Three strictly correlated electrons in a dot of 13 squares

In the continuous plane, the density ρ is constant on unit squares, listed with their lowest corners: A (0,0) 0.1, B (1,0) 0.2, C (2,0) 0.1, D (3,0) 0.2, E (4,0) 0.4, F (2,1) 0.2, G (3,1) 0.4, H (4,1) 0.2, J (5,1) 0.3, K (1,2) 0.4, L (2,2) 0.2, M (3,2) 0.1, P (3,3) 0.2. Pairs at distance d repel with w = 1/d. V is the least mean repulsion of any plan, a joint distribution of the 3 positions with density ρ.

Bounds on V are rounded outwards (lower ones down, upper ones up). Gaps come from the printed numbers.

With ∫rρ = (9.7, 4.6) and ∫r²ρ = 46.80, the mean d² of a pair is at most (46.80 − 115.25/3) ≈ 8.38, which would need a fixed centre of mass. As w is falling and convex in d², V ≥ 1.036.

A plan on cell centres becomes a continuous one, with the same distances, when all particles slide together across their cells. This one gives V ≤ 1.241:
probability | cells | d² | repulsion, rounded
0.1 | ADM | 9, 13, 4 | 0.333 + 0.277 + 0.500 = 1.110
0.1 | BGJ | 5, 17, 4 | 0.447 + 0.243 + 0.500 = 1.190
0.1 | BHL | 10, 5, 5 | 0.316 + 0.447 + 0.447 = 1.210
0.1 | CHK | 5, 5, 10 | 0.447 + 0.447 + 0.316 = 1.210
0.1 | DJL | 5, 5, 10 | 0.447 + 0.447 + 0.316 = 1.210
0.2 | EFP | 5, 10, 5 | 0.447 + 0.316 + 0.447 = 1.210
0.2 | EGK | 2, 13, 5 | 0.707 + 0.277 + 0.447 = 1.431
0.1 | GJK | 4, 5, 17 | 0.500 + 0.447 + 0.243 = 1.190

For a lower bound, take any plan and round each coordinate up or down at random, independently and without bias, to a mesh of spacing h. That adds a variance of h²/6 on average, so if w″ ≤ κ the repulsion rises by at most κh²/6 for each pair and axis, or κh² in all. Lowering 1/d to (3c² − d²)/(2c³) for d < c makes κ = 2/c³. Whatever the plan, each cell's weight goes equally to its corners, giving node occupations m. So for any potential u on the nodes, the rounded plan costs at least the mesh bound, Σmu + min(repulsion − Σu), minimized over all their configurations. For h = 1 and c = 2.6, with an optimal u rounded:
y = 0, x = 0, 1, 2, 3, 4, 5: m = 0.025, 0.075, 0.075, 0.075, 0.15, 0.1; u = 0, 0.122, 0.234, 0.293, 0.323, 0.198
y = 1, x = 0, 1, 2, 3, 4, 5, 6: m = 0.025, 0.075, 0.125, 0.225, 0.3, 0.225, 0.075; u = 0.04, 0.197, 0.371, 0.482, 0.448, 0.311, 0.123
y = 2, x = 1, 2, 3, 4, 5, 6: m = 0.1, 0.2, 0.225, 0.175, 0.125, 0.075; u = 0.197, 0.389, 0.494, 0.455, 0.311, 0.116
y = 3, x = 1, 2, 3, 4: m = 0.1, 0.15, 0.125, 0.075; u = 0.138, 0.284, 0.342, 0.308
y = 4, x = 3, 4: m = 0.05, 0.05; u = 0.147, 0.146
Rounded down, Σmu is 0.9738 and the minimum is 0.0975, with particles at (2, 1), (5, 1) and (3, 3).

Finer meshes, with upper bounds from sliding plans across cells of side h (the best of which stands for V in gap/V), give
h | nodes | c | mesh bound | κh², rounded up | V ≥ | V ≤ | gap/V | time
1 | 25 | 2.6 | 1.071 | 0.114 | 0.957 | 1.241 | 24% | 0.03 s
1/2 | 75 | 2.3 | 1.128 | 0.042 | 1.086 | 1.188 | 8.7% | 0.1 s
1/3 | 151 | 2.2 | 1.143 | 0.021 | 1.122 | 1.178 | 4.8% | 0.6 s
1/4 | 253 | 2.1 | 1.153 | 0.014 | 1.139 | 1.174 | 3.0% | 2 s
1/6 | 535 | 2.1 | 1.1545 | 0.0060 | 1.1485 | 1.1708 | 1.9% | 17 s

Averages over the finest plan (uncertified):
one electron in | the others' centre | nearest neighbour
A, around (0.5, 0.5) | (3.9, 1.4) | 2.9
B, around (1.5, 0.5) | (3.7, 1.9) | 2.5
C, around (2.5, 0.5) | (3.4, 2.2) | 2.2
D, around (3.5, 0.5) | (3.4, 2.1) | 2.1
E, around (4.5, 0.5) | (2.5, 1.9) | 2.1
F, around (2.5, 1.5) | (3.7, 1.7) | 2.2
G, around (3.5, 1.5) | (3.1, 1.5) | 2.1
H, around (4.5, 1.5) | (2.3, 1.5) | 2.1
J, around (5.5, 1.5) | (2.5, 1.7) | 2.2
K, around (1.5, 2.5) | (4.2, 1.2) | 2.4
L, around (2.5, 2.5) | (3.6, 0.9) | 2.2
M, around (3.5, 2.5) | (2.9, 0.8) | 2.1
P, around (3.5, 3.5) | (3.2, 1.0) | 2.5